Necessary and sufficient conditions for the exponential well to bind

In the continuum in three dimensions, H = −∇² − g v(r) (ħ = 1, mass ½), with v(r) = e^(−r). For angular momenta ℓ = 0, 1, 3, 4, 5, 6 and 10, bound the coupling at which the first bound state appears.

Bounds and their coefficients are rounded outwards (lower bounds down, sufficient couplings up). The table of lower bounds and the errors come from the printed numbers.

With t = ln r and λ = ℓ + ½, a sector binds exactly when some w(t), which stands for √r times the radial function, has ∫(w′² + λ²w²) dt < g∫q w² dt, where q = r²v. Hölder's inequality and the sharp Sobolev inequality on the line then require g^p I(p) ≥ C(2λ)^(2p−1), with I(p) = ∫q^p dt and C = p^p Γ(p)²/((p − 1)^(p−1) Γ(2p)) (Glaser–Martin–Grosse–Thirring). p = 1 is Bargmann's condition.

I(1) = ∫ r e^(−r) dr = 1, so g ≥ 2λ
I(5/4) = ∫ r^(3/2) e^(−5r/4) dr = 0.192√5 √π ≈ 0.760959, so g ≥ 3.2082λ^(6/5)
I(3/2) = ∫ r²e^(−3r/2) dr = 16/27 ≈ 0.592593, so g ≥ 3.6197λ^(4/3)
I(2) = ∫ r³e^(−2r) dr = 3/8 = 0.375, so g ≥ 3.7712λ^(3/2)
I(3) = ∫ r⁵e^(−3r) dr = 40/243 ≈ 0.164609, so g ≥ 3.5233λ^(5/3)
I(4) = ∫ r⁷e^(−4r) dr = 315/4096 ≈ 0.0769043, so g ≥ 3.2583λ^(7/4)
I(6) = ∫ r¹¹e^(−6r) dr = 1925/104976 ≈ 0.0183375, so g ≥ 2.9054λ^(11/6)
p → ∞ is Hardy's bound. q peaks at r ≈ 2.00, where dq/dr = r(2 − r)e^(−r) vanishes, and q ≤ 0.54135 gives g ≥ 1.8472λ².

The resulting lower bounds on g are:
ℓ | p = 1 | 5/4 | 3/2 | 2 | 3 | 4 | 6 | ∞
0 | 1.00 | 1.396 | 1.4364 | 1.33 | 1.10 | 0.968 | 0.815 | 0.461
1 | 3.00 | 5.21 | 6.21 | 6.92 | 6.92 | 6.62 | 6.10 | 4.15
3 | 7.00 | 14.4 | 19.2 | 24.6 | 28.42 | 29.181 | 28.88 | 22.6
4 | 9.00 | 19.5 | 26.8 | 35.9 | 43.2 | 45.30 | 45.78 | 37.4
5 | 11.0 | 24.8 | 35.1 | 48.6 | 60.3 | 64.3 | 66.151 | 55.8
6 | 13.0 | 30.3 | 43.9 | 62.4 | 79.7 | 86.2 | 89.85 | 78.0
10 | 21.0 | 53.9 | 83.2 | 128 | 177 | 199 | 216.4 | 203

As v never rises, the s wave also needs √g ∫√v dr ≥ π/2 (Calogero–Cohn), and ∫√v dr = 2 gives g ≥ 0.61. Martin's s-wave condition is g² ∫v dr ∫r²v dr ≥ 1. Here ∫v dr = 1 and ∫r²v dr = 2, so g ≥ 0.70.

Any trial w gives a sufficient coupling, the left side's integral over the right's. Calogero's has a kink at r = R, and the Sobolev optimizers are smooth.
ℓ = 0: √min(r/R, R/r) with R = 1.8 gives 1/0.59685, or 1.68. √sech(ln(r/1.7)) gives (3π/8)/0.813683, or 1.4479.
ℓ = 1: min(r/R, R/r)^(3/2) with R = 1.9 gives 3/0.30868, or 9.72. sech(3 ln(r/1.8)/2) gives 4/0.561762, or 7.121.
ℓ = 3: min(r/R, R/r)^(7/2) with R = 2 gives 7/0.14895, or 47.0. sech³(7 ln(r/1.9)/6) gives (64/5)/0.436894, or 29.298.
ℓ = 4: min(r/R, R/r)^(9/2) with R = 2 gives 9/0.11750, or 76.6. sech⁵(9 ln(r/1.9)/10) gives (1536/77)/0.433893, or 45.975.
ℓ = 5: min(r/R, R/r)^(11/2) with R = 2 gives 11/0.096864, or 113.6. sech⁵(11 ln(r/1.9)/10) gives (512/21)/0.367950, or 66.262.
ℓ = 6: min(r/R, R/r)^(13/2) with R = 2 gives 13/0.082326, or 158.0. sech⁸(13 ln(r/1.9)/16) gives (32768/935)/0.387080, or 90.54.
ℓ = 10: min(r/R, R/r)^(21/2) with R = 2 gives 21/0.051325, or 410. sech⁸(21 ln(r/2)/16) gives (688128/12155)/0.252888, or 223.87.

A validated node count gives the true thresholds, and relative errors are measured from the middle of its interval. The table has them for the better upper bound and for the best finite p above. Its last columns share out the latter's loss, unless that is negligible, between the two inequalities, in the true state (uncertified).
ℓ | between | upper bound's error | p | its error | Hölder's share | Sobolev's
0 | 1.44579 and 1.44580 | 0.15% | 3/2 | 0.65% | 84% | 16%
1 | 7.0490 and 7.0491 | 1.0% | 2 | 1.8% | 63% | 37%
3 | 29.2583 and 29.2584 | 0.14% | 4 | 0.26% | 66% | 34%
4 | 45.8924 and 45.8925 | 0.18% | 6 | 0.25% | 59% | 41%
5 | 66.2180 and 66.2181 | 0.066% | 6 | 0.10% | 67% | 33%
6 | 90.236 and 90.237 | 0.34% | 6 | 0.43% | 56% | 44%
10 | 223.248 and 223.249 | 0.28% | 6 | 3.1% | 53% | 47%